A ladder of bounds on the lowest ¹Σ⁺, ³Σ⁺ and ³Π levels of BHeH⁶⁺ (line with spacings R and 2R, R = 1 bohr)

Two electrons move in the continuum around fixed nuclei: He, B and H lie on a line in that order, with spacings R and 2R, where R = 1. In atomic units Ĥ = h₁ + h₂ + 1/r₁₂, with h = −∇²/2 − 2/r_He − 5/r_B − 1/r_H. Energies omit the nuclear repulsion, 10/1 + 5/2 + 2/3 ≈ 13.167. The point group is C∞v, of whose rotations about the z axis only multiples of 45° are used to sort the states. In each of the sectors ¹Σ⁺ (totally symmetric), ³Σ⁺ and ³Π (transforming like x), the levels are E₀ ≤ E₁ ≤ …, with each multiplet counted once. Enclose E₀.

Bounds are rounded outwards (lower ones and ρ down, upper ones up). Percentage gaps come from the printed numbers.

The simplest bound unites the centres. With the hydrogen-like g_A = −∇²/2 − 8/r_A, h = (1/4)g_He + (5/8)g_B + (1/8)g_H, so dropping the repulsion and filling each g's shells gives at least −64 for singlets (1s²) and −40 for triplets (1s 2s). The states of h below −2.58 are counted by the eigenvalues above 1 of its Birman–Schwinger kernel. Expanding that in 1518 Sturmians, with a bound on the rest, shows that eigenvalue number 15 is at most 0.943, so there are only 14: 6×σ + 3×π + δ. Gaussian orbitals |i⟩ approximate those, and 6×σ + 3×π + δ more, marked °, allow for correlation. Bounds on their residuals prove h ≥ Σ eᵢ|i⟩⟨i| − 2.58(1 − P), where P projects on all 28. These are the main ones used below, with their radius about the centre of charge, their mean inverse distance from each kind of centre (which shows where they sit) and their e:

orbital | √⟨r²⟩ | ⟨1/r_He⟩ | ⟨1/r_B⟩ | ⟨1/r_H⟩ | e
1σ | 0.348 | 1.02 | 4.99 | 0.50 | −15.017
2σ | 1.03 | 2.31 | 1.31 | 0.37 | −7.019
1π | 0.988 | 0.90 | 1.35 | 0.45 | −5.280
3σ | 1.17 | 0.62 | 1.31 | 0.68 | −4.997
4σ | 1.4 | 1.08 | 0.95 | 0.56 | −3.688
5σ | 2.0 | 0.75 | 0.74 | 0.75 | −3.271
2π | 1.6 | 0.80 | 0.76 | 0.45 | −3.196
3π | 2.1 | 0.52 | 0.69 | 0.43 | −2.744
4π° | 1.7 | 1.09 | 0.92 | 0.41 | −1.171

¹Σ⁺ has 12·13/2 (σ⊗σ) + 6·7/2 (π⊗π) + 2·3/2 (δ⊗δ) = 102 configurations. ³Σ⁺ has 12·11/2 (σ⊗σ) + 6·5/2 (π⊗π) + 2·1/2 (δ⊗δ) = 82 configurations. ³Π has 12·6 (σ⊗π) + 6·2 (π⊗δ) = 84 configurations. Without repulsion a configuration has its bare energy, the sum of its e. A state with an electron outside P is only known to lie above −15.017 − 2.58 = −17.597, a ceiling on every bound from these orbitals. Bazley's projection restores part of the repulsion: by Cauchy–Schwarz, 1/r₁₂ is at least the operator that is (Q r₁₂ Q)⁻¹ on a set Q of configurations and 0 elsewhere, so that replacement lowers every level.

Alone in Q, a configuration is lifted by 1/⟨r₁₂⟩, which is less than its true ⟨1/r₁₂⟩, while the others stay at their bare energies. The lowest few are:

sector | configuration | bare | ⟨r₁₂⟩ | bare + 1/⟨r₁₂⟩ | ⟨1/r₁₂⟩
¹Σ⁺ | (1σ)² | −15.017 − 15.017 = −30.034 | 0.4393 | −27.76 | 3.12
¹Σ⁺ | 1σ 2σ | −15.017 − 7.019 = −22.036 | 0.9852 | −21.02 | 1.32
¹Σ⁺ | 1σ 3σ | −15.017 − 4.997 = −20.014 | 1.117 | −19.12 | 1.26
¹Σ⁺ | 1σ 4σ | −15.017 − 3.688 = −18.705 | 1.373 | −17.98 | 0.942
³Σ⁺ | 1σ 2σ | −15.017 − 7.019 = −22.036 | 1.035 | −21.07 | 1.11
³Σ⁺ | 1σ 3σ | −15.017 − 4.997 = −20.014 | 1.147 | −19.14 | 1.04
³Σ⁺ | 1σ 4σ | −15.017 − 3.688 = −18.705 | 1.384 | −17.98 | 0.868
³Σ⁺ | 1σ 5σ | −15.017 − 3.271 = −18.288 | 1.878 | −17.76 | 0.681
³Π | 1σ 1π | −15.017 − 5.280 = −20.297 | 0.9917 | −19.29 | 1.21
³Π | 1σ 2π | −15.017 − 3.196 = −18.213 | 1.560 | −17.57 | 0.751
³Π | 1σ 3π | −15.017 − 2.744 = −17.761 | 2.028 | −17.27 | 0.638
³Π | 1σ 4π° | −15.017 − 1.171 = −16.188 | 1.508 | −15.52 | 0.896

With Q made of all configurations of the lowest orbitals (19 s in all), each sector's first two levels are bounded as follows:

orbitals | size of Q in ¹Σ⁺ | E₀ ≥ | E₁ ≥ | size of Q in ³Σ⁺ | E₀ ≥ | E₁ ≥ | size of Q in ³Π | E₀ ≥ | E₁ ≥
1 | 1 | −27.758 | −22.036 | 0 | −22.036 | −20.014 | 0 | −20.297 | −18.213
2 | 3 | −27.724 | −20.992 | 1 | −21.070 | −20.014 | 0 | −20.297 | −18.213
4 | 4 | −27.717 | −20.990 | 1 | −21.070 | −20.014 | 2 | −19.288 | −18.213
5 | 7 | −27.673 | −20.987 | 3 | −21.063 | −19.137 | 3 | −19.282 | −18.213
7 | 16 | −27.661 | −20.942 | 10 | −21.031 | −19.129 | 5 | −19.280 | −18.213
14 | 28 | −27.641 | −20.937 | 18 | −21.026 | −19.102 | 21 | −19.240 | ceiling
21 | 61 | −27.583 | −20.878 | 46 | −20.993 | −19.070 | 50 | −19.204 | ceiling
28 | 102 | −27.299 | −20.821 | 82 | −20.964 | −19.036 | 84 | −19.162 | ceiling

For a normalized ψ of K symmetrized correlated Gaussians, λ = ⟨Ĥ⟩ is an upper bound and r = (Ĥ − λ)ψ is the residual. If λ < ρ ≤ E₁, then (Ĥ − E₀)(Ĥ − ρ) ≥ 0, which gives Temple's E₀ ≥ λ − ‖r‖²/(ρ − λ). Even with half its kinetic energy, h is certified to stay above −30. So with T the electrons' kinetic energy and any s > 0, Ĥ + c ≥ (T + s)/2 for c = 60 + s/2. Dividing the product by Ĥ + c discounts the residual's short wavelengths, and gives the weighted bound E₀ ≥ λ − μ(ρ + c)/(ρ − λ) for a certified μ ≥ 2⟨r|(T + s)⁻¹|r⟩. Both norms are rounded up far enough to cover the rounding of λ.

¹Σ⁺ has ρ = −20.821, s = 20 and c = 70:

K | λ | ‖r‖² | μ | Temple's bound | weighted bound | seconds
2 | −26.530 | 298 | 1.11 | −78.8 | −36.092 | 0.1
4 | −26.925 | 207 | 0.303 | −60.9 | −29.367 | 0.2
8 | −27.045 | 104 | 0.0627 | −43.8 | −27.541 | 0.4
16 | −27.0691 | 56.8 | 0.0104 | −36.16 | −27.1510 | 0.8
32 | −27.07334 | 15.9 | 0.000884 | −29.62 | −27.08030 | 2.0
64 | −27.073677 | 6.29 | 6.10×10⁻⁵ | −28.08 | −27.074157 | 5.4
128 | −27.0736992 | 3.24 | 3.94×10⁻⁶ | −27.592 | −27.0737302 | 16

In the last row ρ − λ = 6.2526992, so the weighted bound subtracts 3.94×10⁻⁶·49.179/6.2526992 ≤ 0.0000310.

³Σ⁺ has ρ = −19.036, s = 20 and c = 70:

K | λ | ‖r‖² | μ | Temple's bound | weighted bound | seconds
4 | −20.700 | 138 | 0.304 | −103.7 | −30.011 | 0.2
8 | −20.861 | 95.4 | 0.136 | −73.2 | −24.659 | 0.3
16 | −20.935 | 51.6 | 0.0295 | −48.2 | −21.727 | 0.7
32 | −20.949 | 21.7 | 0.00431 | −32.3 | −21.064 | 1.4
64 | −20.9511 | 7.93 | 0.000404 | −25.10 | −20.9619 | 4.5
128 | −20.951330 | 3.33 | 3.34×10⁻⁵ | −22.69 | −20.952219 | 14
256 | −20.951341 | 2.38 | 5.04×10⁻⁶ | −22.20 | −20.951476 | 49

In the last row ρ − λ = 1.915341, so the weighted bound subtracts 5.04×10⁻⁶·50.964/1.915341 ≤ 0.000135.

³Π has ρ = −17.597, s = 20 and c = 70 (its Gaussians also reach ³Φ, which Bazley's bound puts above −17.597):

K | λ | ‖r‖² | μ | Temple's bound | weighted bound | seconds
4 | −19.000 | 126 | 0.230 | −108.9 | −27.591 | 0.2
8 | −19.109 | 64.8 | 0.0555 | −62.0 | −21.033 | 0.3
16 | −19.139 | 30.3 | 0.0102 | −38.8 | −19.486 | 0.8
32 | −19.1449 | 15.3 | 0.00162 | −29.03 | −19.1998 | 2.8
64 | −19.1457 | 7.91 | 0.000316 | −24.26 | −19.1564 | 7.3
128 | −19.14582 | 3.03 | 6.88×10⁻⁵ | −21.11 | −19.14815 | 21
256 | −19.145843 | 2.83 | 2.28×10⁻⁵ | −20.98 | −19.146615 | 59

In the last row ρ − λ = 1.548843, so the weighted bound subtracts 2.28×10⁻⁵·52.403/1.548843 ≤ 0.000772.

Here are the lower bounds together. In brackets is each one's gap to the best upper bound, relative to the ionization energy (the ion's ground energy, from a separate trial function, less this level's upper bound: −15.015 + 27.073 = 12.058 for ¹Σ⁺, −15.015 + 20.951 = 5.936 for ³Σ⁺, −15.015 + 19.145 = 4.130 for ³Π).

method | ¹Σ⁺ | ³Σ⁺ | ³Π
united centres | −64 (306%) | −40 (321%) | −40 (505%)
bare | −30.034 (25%) | −22.036 (18%) | −20.297 (28%)
Bazley, one configuration | −27.758 (5.7%) | −21.070 (2.0%) | −19.289 (3.5%)
Bazley, 28 orbitals | −27.299 (1.9%) | −20.964 (0.21%) | −19.162 (0.39%)
Temple | −27.592 (4.3%) | −22.20 (21%) | −20.98 (44%)
weighted | −27.0737302 (0.00026%) | −20.951476 (0.0023%) | −19.146615 (0.019%)
E₀ ∈ | [−27.0737302, −27.0736992] | [−20.951476, −20.951341] | [−19.146615, −19.145843]

³Σ⁺ − ¹Σ⁺ is in [6.1222232, 6.1223892], and the first row whose bound on ³Σ⁺ proves that order is "bare". ³Π − ¹Σ⁺ is in [7.9270842, 7.9278872], and the first row whose bound on ³Π proves that order is "bare". Adding at least 13.166 for the centres puts ¹Σ⁺ above −13.908, at least 8.064 above separated ground-state B³⁺ + He²⁺ + H⁺ (at most −(5 − 5/16)² ≤ −21.972, by a screened 1s² trial function). Adding at least 13.166 for the centres puts ³Σ⁺ above −7.786, at least 6.714 above separated ground-state B⁴⁺ + He⁺ + H⁺ (−25/2 − 2 = −14.5). The lowest triplet is ³Σ⁺, as the same methods give ³Π ≥ −19.146615 and at least −17.597 in every other sector. The last trial functions have these means, which are not bounds (Σ runs over the electrons, and equivalent centres are averaged):

state | kinetic energy | r₁₂ | 1/r₁₂ | Σ1/r_He | Σ1/r_B | Σ1/r_H
¹Σ⁺ | 21.903 | 0.486 | 2.798 | 2.056 | 9.335 | 0.991
³Σ⁺ | 16.484 | 1.09 | 1.050 | 3.338 | 6.191 | 0.855
³Π | 15.237 | 1.10 | 1.088 | 1.897 | 6.148 | 0.939